Freezing one spin at a time: a lower bound for a ring of 11 sites with bonds to first and second neighbours in the Hubbard model

The 11 sites have one orbital each, and the 22 bonds are 1–2–…–11, 1–3, 1–10, 1–11, 2–4, 2–11, 3–5, 4–6, 5–7, 6–8, 7–9, 8–10 and 9–11. The Hamiltonian is H = −t Σ hᵢⱼ + U Σ nᵢ↑nᵢ↓, where hᵢⱼ = Σσ (c†ᵢσ cⱼσ + h.c.) hops along a bond. Here t = 1 and U = 6, so energies are in units of t.

We bound E₀, the lowest energy of this finite lattice model with 10 electrons, from below using only 11×11 matrices.

Bounds are rounded outwards (lower ones down, upper ones up), unless marked “about”. Gaps and percentages come from the printed numbers.

The one-electron levels are −4, −2.513 (twice), 0.236 (twice), 0.479 (twice), 1.594 (twice) and 2.204 (twice), so 10 free electrons close a shell below a gap of 0.243. Minimizing the one-body part and the interaction separately gives about −17.11. From above, the best determinant found, which breaks spin symmetry with |n↑ − n↓| up to 0.84, gives −7.201 and a Lanczos vector of spin 0 over 213,444 determinants gives E₀ ≤ −9.027, a correlation energy of 1.826.

Every multiplet has a state with five electrons of each spin. Write H = H↑ + H↓, where H↑ has the up spins' one-body terms and half of the interaction. The down electrons don't move in H↑ (a Falicov–Kimball model), so its minimum is found by freezing them on five sites, raising those by 3, and filling the lowest five levels. H↓ has the same minimum. There are 462 patterns, in 26 symmetry classes, and all were bounded in interval arithmetic in <0.01 s. These are the lowest eight and the highest two. A bond is cut if just one of its ends holds a frozen electron.

frozen on | equivalent patterns | bonds cut | moving electrons there | energy ≥
{1, 3, 4, 6, 9} | 11 | 14 | 0.67 | −5.1447
{1, 2, 5, 6, 9} | 11 | 16 | 0.65 | −5.1209
{1, 2, 4, 5, 8} | 22 | 14 | 0.67 | −5.0754
{1, 2, 4, 5, 7} | 22 | 12 | 0.68 | −5.0218
{1, 2, 4, 6, 9} | 22 | 14 | 0.63 | −4.9779
{1, 2, 4, 7, 9} | 22 | 14 | 0.64 | −4.9501
{1, 2, 3, 6, 9} | 11 | 14 | 0.64 | −4.9320
{1, 2, 5, 7, 9} | 11 | 14 | 0.60 | −4.8681
{1, 2, 3, 7, 8} | 11 | 12 | 0.79 | −4.4029
{1, 2, 3, 4, 5} | 11 | 6 | 1.05 | −4.2208

With {1, 3, 4, 6, 9} frozen, the filled levels are −3.065, −1.844, −1.379, 0.436 and 0.707, and the next is 1.681. Before rounding, the filled levels add up to the table's first energy, so E₀ ≥ 2×(−5.1447) = −10.2894. That closes 84% of the distance from −17.11 to the upper bound and leaves 69% of the correlation energy. A term Σ wᵢ(nᵢ↑ − nᵢ↓) can be moved from one half to the other, but all sites are equivalent and the bound is concave in w, so that gains nothing. For other U and electron numbers N the same steps give:

U | N | a lowest pattern at w = 0 | bonds cut | E₀ ≥ | E₀ ≤ (determinant)
−4 | 10 | {1, 2, 5, 6, 9} | 16 | −30.345 | −27.799
0.5 | 10 | {1, 2, 5, 6, 9} | 16 | −16.103 | −15.971
2 | 10 | {1, 3, 4, 6, 9} | 14 | −13.961 | −12.804
4 | 10 | {1, 3, 4, 6, 9} | 14 | −11.855 | −9.349
8 | 10 | {1, 3, 4, 6, 9} | 14 | −9.139 | −5.916
16 | 10 | {1, 3, 4, 6, 9} | 14 | −6.759 | −3.807
6 | 4 | {1, 2} | 6 | −12.419 | −11.390
6 | 6 | {1, 3, 5} | 8 | −15.036 | −13.144
6 | 8 | {1, 3, 5, 8} | 12 | −13.210 | −10.408
6 | 12 | {1, 2, 3, 4, 7, 8} | 12 | −3.839 | −0.682
6 | 14 | {1, 2, 3, 4, 6, 8, 10} | 10 | 6.500 | 8.974
6 | 16 | {1, 2, 3, 4, 5, 6, 7, 9} | 8 | 19.424 | 21.161